Weighted Anderson clusters for the spin-(½, 3/2, 3/2, ½) Heisenberg orthogonal-dimer chain

Each cell n ∈ ℤ has spins aₙ, bₙ, cₙ and dₙ of lengths ½, 3/2, 3/2 and ½ (ħ = 1), and

H = Σₙ [aₙ·bₙ + aₙ·cₙ + bₙ·dₙ + cₙ·dₙ + 0.5 (bₙ·cₙ + dₙ·aₙ₊₁)].

Bound the ground-state energy per cell, e, by sharing each coupling among its copies in a finite cluster, equally and then optimally.

Gaps come from the printed, rounded bounds.

If the translates of K add up to H, then e is at least K's lowest level. All bounds are verified and rounded outwards. On the consecutive sites a₁, b₁, c₁, d₁, a₂, b₂ (written a₁…b₂), equal shares give

K = (1/2) (a₁·b₁ + a₂·b₂ + b₁·c₁ + d₁·a₂) + a₁·c₁ + b₁·d₁ + c₁·d₁.

The lowest sectors of K begin at −3.867 for total spin 0 (8 multiplets), −3.9471 for 1 (21), −3.782 for 2 (25) and −3.063 for 3 (20). So e ≥ −3.948.

The lowest multiplet has ⟨a₁·b₁⟩ = 0.16 and ⟨a₂·b₂⟩ = −1.22. To first order, moving part of a positive coupling to a copy with a higher mean raises the level. Optimizing and rounding gives

K = a₁·b₁ + a₁·c₁ + b₁·d₁ + c₁·d₁ + 0.5 b₁·c₁ + 0.5 d₁·a₂.

The lowest sectors of K begin at −3.464 for total spin 0, −3.464 for 1, −3.464 for 2 and −3.464 for 3. So e ≥ −3.464. These shares leave b₂ out altogether.

Matrix-product states of bond dimension χ give e ≤ −3.057 (χ = 2), −3.346 (χ = 4), −3.427 (χ = 8), −3.431 (χ = 16) and −3.432 (χ = 32 to 48). For 9 of the 17 clusters tried, picked by their results, the table has the lower bound with equal shares, that level's total spin, and the bound with optimized shares. A gap is the distance to −3.432 as a fraction of |e| ≈ 3.432.

cluster | spins | states | equal shares | total spin | gap | optimized | gap | time
a₁…a₂ | 5 | 128 | −3.464 | 3/2 | 0.93% | −3.464 | 0.93% | 0.02 s
d₁…a₃ | 6 | 256 | −3.452 | 2 | 0.58% | −3.452 | 0.58% | 0.01 s
a₁…b₂ | 6 | 512 | −3.948 | 1 | 15% | −3.464 | 0.93% | 0.04 s
c₁…d₂ | 6 | 512 | −3.948 | 1 | 15% | −3.464 | 0.93% | 0.04 s
b₁…c₂ | 6 | 1024 | −3.463 | 0 | 0.90% | −3.463 | 0.90% | 0.02 s
a₁…c₂ | 7 | 2048 | −3.690 | ½ | 7.5% | −3.452 | 0.58% | 0.08 s
a₁…d₂ | 8 | 4096 | −3.464 | 0 | 0.93% | −3.452 | 0.58% | 0.2 s
a₁…a₃ | 9 | 8192 | −3.454 | ½ | 0.64% | −3.446 | 0.41% | 0.3 s
d₁…a₄ | 10 | 16384 | −3.451 | 0 | 0.55% | −3.446 | 0.41% | 1 s

So −3.446 ≤ e ≤ −3.432. The lower bound comes from the row d₁…a₄, whose shares are listed below. The cluster c₁…d₂, which cuts a₁·c₁, b₁·d₁, b₁·c₁ on the left and d₂·a₃ on the right, leaves an optimized gap of 0.032, which is 1.6 times the 0.020 of d₁…a₃, which cuts b₁·d₁, c₁·d₁ on the left and a₃·b₃, a₃·c₃ on the right. On a₁…c₂ optimizing gains 0.238. With the rest kept equal, reweighting aₙ·bₙ and aₙ·cₙ alone recovers 99.9% of the unrounded gain; bₙ·cₙ alone, 99% (separate gains need not add up).

On d₁…a₄, the rounded shares below, listed from left to right, prove e ≥ −3.446. At the optimum, some state of the lowest level gives all copies of a term one mean. The means are uncertified.

term | copies' means at equal shares | new shares | common mean at the optimum | trial state
aₙ·bₙ | −0.74, −0.75 | 0.26, 0.74 | −0.746 | −0.746
aₙ·cₙ | −0.74, −0.75 | 0.26, 0.74 | −0.746 | −0.746
bₙ·dₙ | −0.75, −0.74 | 0.74, 0.26 | −0.746 | −0.746
cₙ·dₙ | −0.75, −0.74 | 0.74, 0.26 | −0.746 | −0.746
bₙ·cₙ | −0.75, −0.75 | 0.25, 0.25 | −0.750 | −0.750
dₙ·aₙ₊₁ | −0.20, −0.15, −0.20 | 0.06, 0.38, 0.06 | −0.171 | −0.144

With coupling J on bₙ·cₙ and dₙ·aₙ₊₁, the cluster a₁…b₂ has these rounded best shares. The upper bounds use χ ≤ 16.

J | equal-share bound | shares of aₙ·bₙ | e ≥ | e ≤
0.25 | −3.651 | 1, 0 | −3.484 | −3.472
0.75 | −4.710 | 1, 0 | −4.173 | −4.110
1 | −5.515 | 1, 0 | −4.952 | −4.838
1.5 | −7.309 | 1, 0 | −6.75 | −6.749999